Lower bounds from smaller clusters, for charges (+3, +1, −2, −1, −1) of masses (10, 10, 10, 1, 1) in a plane

Five point charges move in a continuous plane, with H = Σ pᵢ²/2mᵢ + Σᵢ<ⱼ qᵢqⱼ/rᵢⱼ and ħ = 1. Particles 1 to 5 have charges +3, +1, −2, −1, −1 and masses 10, 10, 10, 1, 1. E is the bottom of the spectrum, at zero total momentum, with identical particles symmetric in space. Labels such as 13 name groups of particles. Bound E by splitting H.

Bounds are rounded outwards (lower ones down, upper ones up). Gaps, and percentages of them, come from the printed numbers.

If H is split into pieces, E is at least the sum of their ground energies. An attraction −g/r with kinetic energy νk²/2, where the momentum k is conjugate to the separation, has the ground energy −2g²/ν. An isolated pair has ν = 1/mᵢ + 1/mⱼ:
attracting pairs | g | ν | energy alone
13 | 6 | 0.2 | −360
14, 15 | 3 | 1.1 | −16.36
23 | 2 | 0.2 | −40
24, 25 | 1 | 1.1 | −20/11

Drop the repulsions (12, 34, 35, 45) and divide each particle's kinetic energy equally among its attractions. Rounded down, the pairs get ν₁₃ = ν₂₃ = 1/12; ν₁₄ = ν₁₅ = ν₂₄ = ν₂₅ = 8/15, so E ≥ −2[36/(1/12) + 2 × 9/(8/15) + 4/(1/12) + 2 × 1/(8/15)] = −1035.0. Better, particle 1 gives all to 13; 2 gives all to 23; 3 gives all to 13; 4 gives 0.75 to 14 and 0.25 to 24; 5 gives 0.75 to 15 and 0.25 to 25. Then ν₁₃ = 0.2; ν₁₄ = ν₁₅ = 0.75; ν₂₃ = 0.1; ν₂₄ = ν₂₅ = 0.25, and E ≥ −2[36/0.2 + 2 × 9/0.75 + 4/0.1 + 2 × 1/0.25] = −504.0.

At zero total momentum p₁ can be eliminated, and any combination Σcₙpₙ with cⱼ − cᵢ = 1 (and c₁ = 0) is conjugate to the separation of i and j. A semidefinite program picks
k₁₃ = 0.558p₂ + p₃ + 0.488p₄ + 0.488p₅, ν₁₃ = 0.1986
k₁₄ = 0.029p₂ + 0.008p₃ + p₄ + 0.027p₅, ν₁₄ = 0.8
k₁₅ = 0.029p₂ + 0.008p₃ + 0.027p₄ + p₅, ν₁₅ = 0.8
k₂₃ = −0.923p₂ + 0.077p₃ − 0.249p₄ − 0.249p₅, ν₂₃ = 0.1582
k₂₄ = −0.058p₂ − 0.001p₃ + 0.942p₄ − 0.002p₅, ν₂₄ = 0.27
k₂₅ = −0.058p₂ − 0.001p₃ − 0.002p₄ + 0.942p₅, ν₂₅ = 0.27
To three decimals, Σνk² is 0.2p₂² + 0.2p₃² + 1.097p₄² + 1.097p₅² + 0.2p₂·p₃ + 0.199p₂·p₄ + 0.199p₂·p₅ + 0.2p₃·p₄ + 0.2p₃·p₅ + 0.199p₄·p₅, and twice the kinetic energy is 0.2p₂² + 0.2p₃² + 1.1p₄² + 1.1p₅² + 0.2p₂·p₃ + 0.2p₂·p₄ + 0.2p₂·p₅ + 0.2p₃·p₄ + 0.2p₃·p₅ + 0.2p₄·p₅. Unrounded, the latter minus the former is positive semidefinite. So E ≥ −2[36/0.1986 + 2 × 9/0.8 + 4/0.1582 + 2 × 1/0.27] ≥ −473.0.

A triple can also keep part of a repulsion. Each takes a positive part of the kinetic form, which fixes its three ν (rounded here, with their shares of the isolated values; the rest of each is spent in triples that lack that pair). Its energy is at least inf (hφ)/φ for its Hamiltonian h and any φ > 0 (Barta). Here log φ is a polynomial of 255 terms in compactified distances, and Bernstein expansions verify the infimum. With optimized shares:
134 (and likewise 135): potential −1.68/r₁₃ − 2.04/r₁₄ + 2/r₃₄, with ν₁₃ = 0.05599 (28%), ν₁₄ = 0.16443 (15%), ν₃₄ = 0.12871 (12%). Its pair 13 alone would have −100.8, and the triple is above −101.28.
145: potential −0.39/r₁₄ − 0.39/r₁₅ + 0.47/r₄₅, with ν₁₄ = 0.2338 (21%), ν₁₅ = 0.2338 (21%), ν₄₅ = 0.2894 (14%). Its pair 14 alone would have −1.30, and the triple is above −1.34.
245: potential −0.42/r₂₄ − 0.42/r₂₅ + 0.53/r₄₅, with ν₂₄ = 0.2625 (24%), ν₂₅ = 0.2625 (24%), ν₄₅ = 0.1745 (8.7%). Its pair 24 alone would have −1.34, and the triple is above −1.37.
123: potential −2.64/r₁₃ − 2/r₂₃ + 2.04/r₁₂, with ν₁₃ = 0.08801 (44%), ν₂₃ = 0.11202 (56%), ν₁₂ = 0.06384 (32%). Its pair 13 alone would have −158.4, and the triple is above −159.41.
124 (and likewise 125): potential −0.57/r₁₄ − 0.58/r₂₄ + 0.48/r₁₂, with ν₁₄ = 0.5483 (50%), ν₂₄ = 0.5848 (53%), ν₁₂ = 0.0053 (2.7%). Its pair 14 alone would have −1.19, and the triple is above −1.79.
No attraction goes to 234 or 235. So E ≥ −2 × 101.28 − 1.34 − 1.37 − 159.41 − 2 × 1.79 ≥ −368.3.

From above, 300 correlated Gaussians give E ≤ −364.4, in ball arithmetic. Relative to that energy:
pieces | E ≥ | gap | seconds
pairs, equal shares | −1035.0 | 184% | –
pairs, tuned shares | −504.0 | 38% | –
pairs, mixed momenta | −473.0 | 30% | 0.04
triples | −368.3 | 1.1% | 210
Thus −368.3 ≤ E ≤ −364.4, from the row for triples. Triples close 96% of the gap that pairs leave.

The rest is uncertified. The triples' own trial energies add up to −366.2, so up to about 54% of their gap comes from bounding them, and the rest from the splitting. With the repulsions dropped, the best triples would give about −467. In the Gaussian state the repulsion is 5.94 (12), 13.0 (34, 35) and 1.86 (45), or 19% of the pairs' gap of 108.6. Each triple's mean in that state exceeds its bound. The last column is the loss, relative to |E|, of the best splitting without that triple and its copies.
triple | mean | excess, over all copies | loss without it
134 (×2) | −100.75 | 1.06 | 7.3%
145 | −0.87 | 0.47 | under 0.5%
245 | −0.81 | 0.56 | under 0.5%
123 | −158.15 | 1.26 | 14%
124 (×2) | −1.56 | 0.46 | 0.82%

The relaxations' optimal ⟨1/r⟩, beside the Gaussian state's:
pairs | coupling | pairs' optimum | triples' optimum | Gaussians
12 | +3 | dropped | 2.1 | 1.98
13 | −6 | 121 | 120 | 120
14, 15 | −3 | 15.0 | 4.0 | 3.27
23 | −2 | 50.6 | 2.5 | 1.98
24, 25 | −1 | 14.8 | 3.9 | 3.10
34, 35 | +2 | dropped | 3.8 | 3.25
45 | +1 | dropped | 1.1 | 1.86